Raising a 2-RDM bound without knowing the answer: one B=C bond and one C–H σ bond of the anion [CH2-]BC with its C1–B bond stretched to 1.65 Å

The anion C₂H₆B⁻ (SMILES [CH2-]BC, with its heavy atoms numbered from the left), with its C1–B bond stretched from 1.43 to 1.65 Å. Bond lengths in Å: C1–H5 1.10. We keep 6 electrons in 6 delocalized RHF/def2-SVP orbitals, named by their main parts, and freeze the other 18. Filled in the mean field: 1 = σ(C1–H5) + σ(C1–B), 2 = σ(C1–H5) − σ(C1–B), 3 = π(C1–B). Empty: 4 = π*(C1–B), 5 = σ*(C1–B) + σ*(C1–H5), 6 = σ*(C1–B) − σ*(C1–H5).

H = Σ h_pq E_pq + ½ Σ (pq|rs)(E_pq E_rs − δ_qr E_ps), where E_pq = a_p†a_q + b_p†b_q, and a and b annihilate up and down electrons. Our bounds are for this finite model, defined by these rounded integrals, with h_pq = h_qp, (pq|rs) = (qp|rs) = (rs|pq) and all others zero. Repulsion integrals under 10 were replaced by their mean field. All energies are in millihartree.
h11 = −2695, h22 = −2410, h33 = −1985, h44 = −1589, h55 = −1738, h66 = −1693, h12 = 27, h15 = −345, h16 = 52, h25 = 54, h26 = 280, h34 = −334, h56 = 49
(11|11) = 568, (11|22) = 496, (11|33) = 411, (11|44) = 360, (11|55) = 509, (11|66) = 501, (22|22) = 503, (22|33) = 401, (22|44) = 374, (22|55) = 469, (22|66) = 498, (33|33) = 402, (33|44) = 367, (33|55) = 396, (33|66) = 405, (44|44) = 430, (44|55) = 385, (44|66) = 377, (55|55) = 502, (55|66) = 479, (66|66) = 541
(12|12) = 132, (13|13) = 51, (14|14) = 20, (15|15) = 101, (16|16) = 48, (23|23) = 26, (24|24) = 14, (25|25) = 62, (26|26) = 105, (34|34) = 97, (35|35) = 25, (36|36) = 13, (45|45) = 32, (46|46) = 16, (56|56) = 100
(11|12) = 36, (11|15) = 87, (11|25) = −35, (11|26) = −44, (11|34) = 88, (11|56) = −49, (22|12) = −19, (22|15) = 47, (22|26) = −54, (22|34) = 58, (33|12) = −31, (33|15) = 67, (33|16) = −16, (33|26) = −60, (33|34) = 63, (33|56) = 14, (44|12) = −56, (44|15) = 31, (44|16) = −33, (44|25) = 44, (44|26) = −20, (44|34) = −16, (44|56) = 58, (55|15) = 72, (55|25) = −11, (55|26) = −29, (55|34) = 54, (66|12) = 13, (66|15) = 60, (66|25) = −23, (66|26) = −78, (66|34) = 81, (66|56) = −26
(12|15) = −17, (12|16) = 18, (12|25) = −48, (12|26) = 20, (12|34) = 35, (12|56) = −103, (13|14) = 21, (13|23) = −18, (13|35) = 19, (13|45) = 33, (14|35) = 20, (15|16) = −22, (15|26) = −74, (15|34) = 57, (16|25) = −43, (16|26) = 15, (16|56) = −26, (23|45) = −18, (23|46) = −16, (24|36) = −11, (24|45) = 11, (25|34) = −39, (25|56) = 54, (26|34) = −60, (34|56) = −46, (45|46) = 11

We want a good lower bound on the energy E of the lowest singlet, and will compare with a trial state only at the end. The variational 2-RDM (two-electron reduced density matrix) lower bound, or bootstrap, is a semidefinite program. Its unknowns are the one- and two-body moments (expectation values), and it minimizes ⟨H⟩ under conditions that the true state meets. The moments that it finds, the minimizer, need not be those of any state. They can be taken real, and averaged over spin rotations and the changes of orbitals' signs that leave H unchanged. We start with the sum rules ⟨N⟩ = 6, ⟨E_pq N⟩ = 6⟨E_pq⟩ and ⟨S²⟩ = 0, and with ⟨O†O⟩ ≥ 0 for every O that removes two electrons (the P condition), adds two (Q) or moves one (G). At each step we try further conditions, going on to larger ones, up to a limit, if none gains much. We shortlist them by their results, and from that list keep the cheapest that gains at least half as much as the best.

For orbital 1, say, α1 = a1†a1, β1 = b1†b1, α1′ = 1 − α1, n1 = E11, m1 = 2 − n1, S1 is its spin, and z1 and s1 project on zero and single occupation. Numbers are computed in floating point unless they are called proved. Proved bounds are rounded outwards. Unproved energies and gains can be off by 1 in their last digit, as we round them so that they add up. Working uses the printed numbers, an expectation value given without working uses the unrounded moments, and a 0 may be a small number rounded.

Step 1. P, Q and G give −7957.819. We show a few of the moments, rounded, in units of 10⁻⁵.
moment | meaning | minimizer
m3 | holes in π(C1–B) | 7139
n4 | electrons in π*(C1–B) | 7093
m2 | holes in orbital 2 | 2654
m3n4 | holes in π(C1–B) times electrons in π*(C1–B) | 12295
m2n6 | holes in orbital 2 times electrons in orbital 6 | 3360
m1n5 | holes in orbital 1 times electrons in orbital 5 | 2874
S3·S4 | spin correlation of π(C1–B) and π*(C1–B) | −1197
S1·S3 | spin correlation of orbital 1 and π(C1–B) | −420
S4·S5 | spin correlation of π*(C1–B) and orbital 5 | −418
E43² | a pair from π(C1–B) to π*(C1–B) | −30560
E52E43 | electrons from orbital 2 to orbital 5 and from π(C1–B) to π*(C1–B) | 15473
E62² | a pair from orbital 2 to orbital 6 | −13747

Erdahl's T1 condition is ⟨O†O + OO†⟩ ≥ 0 for any sum O of products of three annihilators. The three-body terms cancel. T2 is like T1, but for products of a creator followed by two annihilators. The negative eigenvalues of the whole T1 matrix, over spin orbitals, add up to −9991 in those units, with most weight on products of the orbitals 246 (11%), 135 (10%), 236 (5%) and 256 (5%). Those of T2 add up to −42878, led by 4†15 (3%), 3†26 (3%), 5†46 (3%) and 4†34 (3%).

To find the numbered tests, we scan thousands of simple inequalities at the minimizer, and pick a few that it breaks, favouring short ones with a large estimated gain.

(1) This tests the amplitude for moving two electrons from orbitals 1 and 5 to orbitals 2 and 6 with the T2 operators u = b1†a2a6, v = b2†a2a5 and w = b5†a5a6, writing (u,v) for ⟨u†v + vu†⟩.
(u,u) = ⟨β1′α2α6 + β1α2′α6′⟩ = ⟨α2′ − β1′α2′ + β1′α6 − α2′α6⟩ = 1327 − 400 + 372 − 972 = 327
(v,v) = ⟨α2β2′α5 + α2′β2α5′⟩ = ⟨α2′ − α2′β2′ − α2′α5 + β2′α5⟩ = 1327 − 685 − 625 + 391 = 408
(w,w) = ⟨α5β5′α6 + α5′β5α6′⟩ = ⟨β5 − α5β5 + α5α6 − β5α6⟩ = 1271 − 522 + 197 − 423 = 523
(u,v) = ⟨−a6†b2†b1a5⟩ = −303
(u,w) = ⟨−a2†b5†b1a5⟩ = 206
(v,w) = ⟨a6†b2†b5a2⟩ = 257
For O = u + v − w, (O,O) = 327 + 408 + 523 + 2(−303) − 2(206) − 2(257) = −274, which is impossible.

(2) X = α1′ + α3′ − α4 takes integer values, so X(X − 1) ≥ 0.
⟨½X(X − 1)⟩ = ⟨α4 + α1′α3′ − α1′α4 − α3′α4⟩ = 3547 + 125 − 272 − 3473 = −73, which is impossible.

T2′ extends T2 by letting each of its two squares add its own single annihilators, on any of the same orbitals, to O. Braces limit O to some orbitals. Three sets in braces give the orbitals for each of O's three factors. Doublet or quartet limits O to that spin. We can ask that a few orbitals have a positive reduced density matrix, with only the electron numbers and spins that the other orbitals can complete. Its higher moments are new unknowns, shared with any other condition on those orbitals.
A condition's cost is its number of Lagrange multipliers: one for an equation or inequality, and r(r + 1)/2 for each spin block with r rows, which makes 2034 for P, Q and G. Its least eigenvalue is that of its matrix at the current minimizer, in the moments' units, with a row for each distinct product of operators. Its gain is the rise in the bound when we add it and solve again. A density matrix has a row for each allowed state. Higher moments are chosen to make the least eigenvalue as large as possible, even where kept conditions share them.
To search for good orbitals for a type of condition, we estimate the gains of many choices, solve with up to three of the most promising, and list the best. Other candidates may just take the orbitals of a numbered test. In all we solve with 15 conditions, and list 9.
condition | cost | least eigenvalue | gain
(1) alone | 1 | – | 0.108
(2) alone | 1 | – | 0.025
(1) with any coefficients | 6 | −106 | 0.115
(2) for every choice of orbitals | 20 | – | 0.025
T1 on {2,5,6} | 37 | −175 | 0.115
quartet T2 on {2,5,6} | 45 | −96 | 0.051
density matrix of {2,5,6} | 105 | −17 | 0.273
T2′ on {2,6}†{3,4}{3,4} | 139 | −156 | 0.117
T1 on {1,2}{5,6}{1,2,5,6} | 146 | −211 | 0.990
We keep T1 on {1,2}{5,6}{1,2,5,6}, and the bound rises to −7956.829.

Step 2. The unit is now 10⁻⁴. From here on we mostly pick moments that have changed a lot, or that a test below depends on.
moment | meaning | last minimizer | minimizer
m3 | holes in π(C1–B) | 714 | 703
z3 | π(C1–B) empty | 259 | 277
m3n6 | holes in π(C1–B) times electrons in orbital 6 | 114 | 154
S1·S3 | spin correlation of orbital 1 and π(C1–B) | −42 | −29
E53² | a pair from π(C1–B) to orbital 5 | −487 | −673

The negative eigenvalues of T1 add up to −837, led by 135 (9%), 236 (9%), 246 (7%) and 235 (7%). Those of T2 add up to −3739, led by 3†34 (4%), 4†34 (3%), 5†46 (2%) and 4†25 (2%).

(3) W = 8 S3·S4 + 3 S1·S3 vanishes unless π(C1–B) has an unpaired electron. If only orbital 4 has one too, W ≥ −6, and if only 1 has, W ≥ −9/4. If both have, W is 11/4 in the quartet and −25/4 or ¾ in the doublets. So W ≥ −(25/4) s3.
⟨(25/4) s3 + 8 S3·S4 + 3 S1·S3⟩ = (25/4)(149) + 8(−115) + 3(−29) ≈ −76, which is impossible.

(4) This tests the spins and occupations of orbital 1, π(C1–B) and π*(C1–B) with the T2 operators u = b3†a3a4, v = b1†a1a4 and w = b2†a2a4.
(u,u) = ⟨α3β3′α4 + α3′β3α4′⟩ = ⟨α3′ − α3′β3′ − α3′α4 + β3′α4⟩ = 352 − 277 − 336 + 259 = −2, which is already impossible
(v,v) = ⟨α1β1′α4 + α1′β1α4′⟩ = ⟨α1′ − α1′β1′ − α1′α4 + β1′α4⟩ = 98 − 57 − 29 + 40 = 52
(w,w) = ⟨α2β2′α4 + α2′β2α4′⟩ = ⟨α2′ − α2′β2′ − α2′α4 + β2′α4⟩ = 136 − 69 − 42 + 54 = 79
(u,v) = ⟨−a1†b3†b1a3⟩ = −19
(u,w) = ⟨−a2†b3†b2a3⟩ = −7
(v,w) = ⟨−a1†b2†b1a2⟩ = −23
For O = 4u + 2v + w, (O,O) = 16(−2) + 4(52) + 79 + 16(−19) + 8(−7) + 4(−23) = −197, which is impossible.

We solve with 23 conditions, and list 11.
condition | cost | least eigenvalue | gain
(4) alone | 1 | – | 0.113
(3) alone | 1 | – | 0.021
T2′ on {3,4}†{3}{4} | 39 | −6.0 | 0.025
quartet T2 on {1,3,4} | 45 | −12 | 0.092
T1 on {3}{5,6}{1,2,6} | 81 | −19 | 0.206
density matrix of {2,5,6} | 105 | −0.82 | 0.140
T2 on {1,2,3}†{4}{1,2,3} | 216 | −13 | 0.120
T1 on {2,3,4,6} | 220 | −9.8 | 0.130
T2′ on {1,3,4} | 606 | −12 | 0.092
T2′ on {3,4}†{3,4}{1,2,6} | 673 | −34 | 0.291
T1 on {1,2,3}{1,2,3}{2,3,4,5,6} | 685 | −31 | 1.245
We keep T1 on {1,2,3}{1,2,3}{2,3,4,5,6}, and the bound rises to −7955.584.

Step 3.
moment | meaning | last minimizer | minimizer
m3n5 | holes in π(C1–B) times electrons in orbital 5 | 209 | 163
m3n6 | holes in π(C1–B) times electrons in orbital 6 | 154 | 110
S3·S5 | spin correlation of π(C1–B) and orbital 5 | 23 | 12
E62 | an electron from orbital 2 to orbital 6 | −155 | −164
E62E43 | electrons from orbital 2 to orbital 6 and from π(C1–B) to π*(C1–B) | 1272 | 1321

The negative eigenvalues of T1 add up to −437, led by 145 (9%), 236 (8%), 246 (6%) and 146 (6%). Those of T2 add up to −2005, led by 4†34 (3%), 2†15 (3%), 3†15 (3%) and 5†26 (3%).

We solve with 13 conditions, and list 5.
condition | cost | least eigenvalue | gain
quartet T2 on {1,2,5,6} | 300 | −5.4 | 0.074
quartet T2 on {2,4,5,6}†{2,4,5,6}{3,4,5,6} | 820 | −10 | 0.218
density matrix of {1,2,5,6} | 860 | −0.50 | 0.943
T2′ on {1,2,5,6}†{2,6}{2,5,6} | 898 | −5.9 | 0.081
T1 on {1,2,3}{2,4,5}{2,4,5,6} | 981 | −20 | 0.483
We keep the density matrix of {1,2,5,6}, and the bound rises to −7954.641.

Step 4. The unit is now 10⁻⁵.
moment | meaning | last minimizer | minimizer
m3 | holes in π(C1–B) | 7095 | 6947
z3 | π(C1–B) empty | 2570 | 2601
m1m2 | holes in orbital 1 times holes in orbital 2 | 979 | 581
n5n6 | electrons in orbital 5 times electrons in orbital 6 | 996 | 608
E51² | a pair from orbital 1 to orbital 5 | −10392 | −10933

The negative eigenvalues of T1 add up to −2217, led by 234 (10%), 345 (9%), 344 (8%) and 334 (5%). Those of T2 add up to −11346, led by 3†34 (6%), 4†34 (5%), 2†34 (4%) and 5†34 (3%).

(5) This tests the amplitude for moving two electrons from orbital 1 and π*(C1–B) to π(C1–B) and orbital 5 with the T2 operators u = b3†a3a4, v = b1†a1a4, w = b1†a3a5 and x = b2†a3a6.
(u,u) = ⟨α3β3′α4 + α3′β3α4′⟩ = ⟨α3′ − α3′β3′ − α3′α4 + β3′α4⟩ = 146
(v,v) = ⟨α1β1′α4 + α1′β1α4′⟩ = ⟨α1′ − α1′β1′ − α1′α4 + β1′α4⟩ = 613
(w,w) = ⟨β1′α3α5 + β1α3′α5′⟩ = ⟨α3′ − β1′α3′ + β1′α5 − α3′α5⟩ = 3352
(x,x) = ⟨β2′α3α6 + β2α3′α6′⟩ = ⟨α3′ − β2′α3′ + β2′α6 − α3′α6⟩ = 3367
(u,v) = ⟨−a1†b3†b1a3⟩ = −220
(u,w) = ⟨−a5†b3†b1a4⟩ = 610
(u,x) = ⟨−a6†b3†b2a4⟩ = −459
(v,w) = ⟨a3†a5†a4a1⟩ = −1029
(v,x) = 0
(w,x) = ⟨−a6†b1†b2a5⟩ = −398
For O = 8u + v − w + x, (O,O) = 64(146) + 613 + 3352 + 3367 + 16(−220) − 16(610) + 16(−459) − 2(−1029) + 2(0) − 2(−398) = −1094, which is impossible.

We solve with 20 conditions, and list 9.
condition | cost | least eigenvalue | gain
(5) alone | 1 | – | 0.012
T2 on {1,2,3}†{1,3}{4,5,6} | 837 | −22 | 0.026
density matrix of {1,3,4,5} | 860 | −3.2 | 0.311
T2′ on {1,2,4,5,6}†{3,4}{3,5} | 1248 | −110 | 0.104
T1 on {3,4}{1,2,4,6}{1,2,3,5,6} | 1264 | −152 | 0.488
quartet T2 on {1,2,3,4,5} | 1275 | −97 | 0.183
all of T1 | 2695 | −204 | 0.698
T2′ on {1,3,4,5} | 2928 | −74 | 0.099
T2 on {2,3,4,5,6}†{2,3,4}{2,3,4,6} | 3315 | −135 | 0.105
We keep T1 on {3,4}{1,2,4,6}{1,2,3,5,6}, and the bound rises to −7954.153.

Step 5. The unit is now 10⁻⁴.
moment | meaning | last minimizer | minimizer
m3 | holes in π(C1–B) | 695 | 670
n4 | electrons in π*(C1–B) | 693 | 668
m3n4 | holes in π(C1–B) times electrons in π*(C1–B) | 1202 | 1143
E42E53 | electrons from orbital 2 to π*(C1–B) and from π(C1–B) to orbital 5 | −608 | −586
E51E62 | electrons from orbital 1 to orbital 5 and from orbital 2 to orbital 6 | 979 | 994

The negative eigenvalues of T1 add up to −37, led by 345 (11%), 234 (11%), 334 (8%) and 156 (8%). Those of T2 add up to −275, led by 4†34 (8%), 3†34 (7%), 5†34 (3%) and 3†14 (3%).

We solve with 9 conditions, and list 7.
condition | cost | least eigenvalue | gain
density matrix of {1,3,4,5} | 860 | −0.11 | 0.115
quartet T2 on {1,2,3,5,6}†{1,3,4,5}{2,3,4,5} | 1275 | −0.70 | 0.014
density matrices of {1,3,4,5} and {2,3,4,6} | 1720 | −0.11 | 0.183
all of T1 | 2695 | −4.6 | 0.210
quartet T2 | 4095 | −4.9 | 0.210
T2′ on {1,2,3,4,5} | 10455 | −5.6 | 0.120
T2′ on {2,3,4,5,6} | 10455 | −5.8 | 0.163
We keep the density matrix of {1,3,4,5}, and the bound rises to −7954.038.

We stop here, as the conditions' gains have become small next to their total so far.

How much is still missing? The bound has risen by 3.781, while the sum of T2's negative eigenvalues, in units of 10⁻⁴, has gone from −4288 to −241. But that sum can't see what T2 itself misses, so a small one doesn't mean a small gap. To know, we need an upper bound.
A configuration lists the number of electrons in each orbital. The upper bound comes from a trial state, here the lowest singlet eigenvector, at −7953.041. Its main configurations, with their weights rounded down, are 222000 94.4%, 220200 2.1%, 211101 0.50%, 112011 0.48%, 121110 0.46%, 221100 0.44%. So the gap was 4.778 and is now 0.997, with 79% of it closed.

These five additions cost 3815. Leaving out each addition in turn would lose 0.000, 0.060, 0.502, 0.292 and 0.115. So T1 on {1,2}{5,6}{1,2,5,6} could now be dropped. For comparison, P, Q and G would leave 1.049 with all of T1 at a cost of 2695, or 0.160 with all of T2′ at a cost of 30201.

For the conditions that we kept, the Lagrange multipliers write H as a constant plus terms with nonnegative expectation values (a sum-of-squares certificate, too long to print). Rounding them and the trial state, checking in exact arithmetic and rounding the result outwards proves −7954.038 ≤ E ≤ −7953.040.
Evaluating the certificate in the trial state shows where the remaining gap is, rounded so as to add up: 0.042 in P, 0.022 in Q, 0.631 in G, 0.048 in T1 on {1,2,3}{1,2,3}{2,3,4,5,6}, 0.039 in the density matrix of {1,2,5,6}, 0.158 in T1 on {3,4}{1,2,4,6}{1,2,3,5,6} and 0.057 in the density matrix of {1,3,4,5}. The other condition has under 0.001.